Sums of squares for a spin-½ chain with ZIZ, ZZZ and XX terms

Each site n ∈ ℤ has a spin ½, with Pauli matrices Xₙ, Yₙ, Zₙ, and

H = Σₙ [−ZₙZₙ₊₂ − 0.25 ZₙZₙ₊₁Zₙ₊₂ − XₙXₙ₊₁].

Bound the ground-state energy per site, e, by writing H as a constant plus squares.

Bounds are rounded outwards (lower ones down, upper ones up), but values after ≈ are rounded to the nearest. Gaps come from the printed numbers.

Term by term, e ≥ −2.25. Anticommuting terms do better: (−Z₁Z₃ − X₁X₂)² = 2, which leaves −0.25Z₁Z₂Z₃, so e ≥ −√2 − 0.25 ≥ −1.665.

A square A†A has a nonnegative mean, and a Pauli string's lies in [−1, 1]. Write ≃ for equality once summed over translates.
A = 9 − 3Z₃ − 5X₃X₄ − 5Z₁Z₃ has A†A = 140 + 30Z₁ − 54Z₃ − 90X₃X₄ − 90Z₁Z₃ ≃ 140 − 24Z₁ − 90X₁X₂ − 90Z₁Z₃.
B = 7 − 4X₃X₄ − 4Z₁Z₃ − 2Z₁Z₂Z₃ has B†B = 85 + 16Z₂ − 56X₃X₄ − 56Z₁Z₃ − 28Z₁Z₂Z₃ ≃ 85 + 16Z₁ − 56X₁X₂ − 56Z₁Z₃ − 28Z₁Z₂Z₃.
The summand of H is then ≃ (1/174) A†A + (1/116) B†B − 535/348 − (1/116) Z₁Z₂Z₃, so e ≥ −535/348 − 1/116 = −269/174 ≈ −1.5460.

A better choice:
C = 12 − 5X₁X₂ − 2X₂X₃ − 3Z₁Z₃ − 4Z₂Z₄ − 4Z₂Z₃Z₄ has C†C = 214 + 32Z₃ − 120X₁X₂ − 48X₂X₃ + 20X₁X₃ − 72Z₁Z₃ − 96Z₂Z₄ − 16Y₂Y₃Z₄ − 96Z₂Z₃Z₄ + 24Z₁Z₂Z₄ + 24Z₁Z₂Z₃Z₄ ≃ 214 + 32Z₁ − 168X₁X₂ + 20X₁X₃ − 168Z₁Z₃ − 16Y₁Y₂Z₃ − 96Z₁Z₂Z₃ + 24Z₁Z₂Z₄ + 24Z₁Z₂Z₃Z₄.
D = 6 − 2Z₃ − 2X₂X₃ − 2X₃X₄ + Y₁Y₃ + Z₂Z₄ − 4Z₃Z₅ has D†D = 66 − 24Z₃ + 16Z₅ − 24X₂X₃ − 24X₃X₄ + 12Y₁Y₃ + 8X₂X₄ + 12Z₂Z₄ − 48Z₃Z₅ − 4Z₂Z₃Z₄ + 2Y₁Z₂Y₃Z₄ − 8Z₂Z₃Z₄Z₅ ≃ 66 − 8Z₁ − 48X₁X₂ + 8X₁X₃ + 12Y₁Y₃ − 36Z₁Z₃ − 4Z₁Z₂Z₃ + 2Y₁Z₂Y₃Z₄ − 8Z₁Z₂Z₃Z₄.
E = 2 + 10Z₁ − 9Z₃ + 6iX₂Y₃ − 5iY₁X₃ + 3Y₁Y₃ − 3Z₂Z₄ has E†E = 264 + 40Z₁ − 66Z₃ − 108X₂X₃ − 100X₁X₃ − 78Y₁Y₃ − 180Z₁Z₃ − 12Z₂Z₄ + 36Y₂Y₃Z₄ + 54Z₂Z₃Z₄ − 60Z₁Z₂Z₄ − 18Y₁Z₂Y₃Z₄ ≃ 264 − 26Z₁ − 108X₁X₂ − 100X₁X₃ − 78Y₁Y₃ − 192Z₁Z₃ + 36Y₁Y₂Z₃ + 54Z₁Z₂Z₃ − 60Z₁Z₂Z₄ − 18Y₁Z₂Y₃Z₄.
F = 2 − X₂X₃ − X₃X₄ + iY₁X₃ − Y₁Y₃ − 2Z₂Z₄ has F†F = 12 − 2Z₃ − 4X₂X₃ − 4X₃X₄ − 4Y₁Y₃ + 2X₂X₄ − 8Z₂Z₄ + 4Y₁Z₂Y₃Z₄ ≃ 12 − 2Z₁ − 8X₁X₂ + 2X₁X₃ − 4Y₁Y₃ − 8Z₁Z₃ + 4Y₁Z₂Y₃Z₄.
The summand of H is then ≃ 0.00293 C†C + 0.0078 D†D + 0.00117 E†E + 0.0005 F†F − 1.4567 + 0.00006 Z₁ − 0.003 X₁X₂ − 0.005 X₁X₃ − 0.00034 Y₁Y₃ + 0.00168 Z₁Z₃ + 0.00476 Y₁Y₂Z₃ − 0.0007 Z₁Z₂Z₃ − 0.00012 Z₁Z₂Z₄ + 0.00346 Y₁Z₂Y₃Z₄ − 0.00792 Z₁Z₂Z₃Z₄, so e ≥ −1.48374, after subtracting the sizes of the leftover strings.

Matrix-product states of bond dimension χ give e ≤ −1.3677 (χ = 2), −1.3699 (χ = 4) and −1.3701 (χ = 8 to 32). From its unrounded means, the best has ⟨C†C⟩ = 12.76, ⟨D†D⟩ = 3.5, ⟨E†E⟩ = 26.5 and ⟨F†F⟩ = 1.1. With their weights these contribute 0.037 + 0.027 + 0.031 + 0.001 = 0.096 to its excess of about 0.114 over −1.48374, and the leftover strings the rest. The best product state found has −1.2500, which puts the correlation energy at about 0.1201. Gaps to −1.3701 below are fractions of that.

A semidefinite program finds the best squares built from all strings, of limited length, in a window of sites, with leftover terms of H bounded by their size:

most factors | most sites spanned | window | strings | e ≥ | gap | time
1 | 1 | 4 | 13 | −2.25 | 733% | 0.02 s
1 | 1 | 12 | 37 | −2.25 | 733% | 0.03 s
2 | 2 | 4 | 40 | −1.479 | 91% | 0.03 s
2 | 2 | 10 | 112 | −1.404 | 28% | 0.1 s
2 | 3 | 6 | 100 | −1.383 | 11% | 0.1 s
3 | 3 | 4 | 112 | −1.479 | 91% | 0.09 s
3 | 3 | 6 | 208 | −1.3798 | 8.1% | 0.7 s
2 | 3 | 10 | 184 | −1.3753 | 4.3% | 0.7 s
3 | 3 | 8 | 304 | −1.3729 | 2.3% | 4 s
3 | 4 | 6 | 397 | −1.3798 | 8.1% | 3 s

So −1.3729 ≤ e ≤ −1.3701. The lower bound comes from the row (3, 3, 8), by a separate certificate that is not printed. The row (2, 3, 10) falls from −1.3753 to −1.3800 when the squares may not use Zₙ anywhere, −1.3767 without YₙXₙ₊₁, −1.3767 without XₙYₙ₊₁, −1.3767 without XₙXₙ₊₁, −1.3766 without Yₙ, −1.3764 without ZₙZₙ₊₂, −1.3762 without the identity and −1.3757 without XₙZₙ₊₁. Other strings, which it uses no more than these, were not tested.

uncertified mean | best row's optimum | trial state
ZₙZₙ₊₂ | 0.861 | 0.876
ZₙZₙ₊₁Zₙ₊₂ | 0.903 | 0.923
XₙXₙ₊₁ | 0.286 | 0.263
Zₙ | 0.907 | 0.929
XₙXₙ₊₂ | 0.163 | 0.127
YₙYₙ₊₂ | −0.072 | −0.056
YₙYₙ₊₁Zₙ₊₂ | −0.223 | −0.222
ZₙZₙ₊₁Zₙ₊₃ | 0.848 | 0.870
YₙZₙ₊₁Yₙ₊₂Zₙ₊₃ | −0.119 | −0.105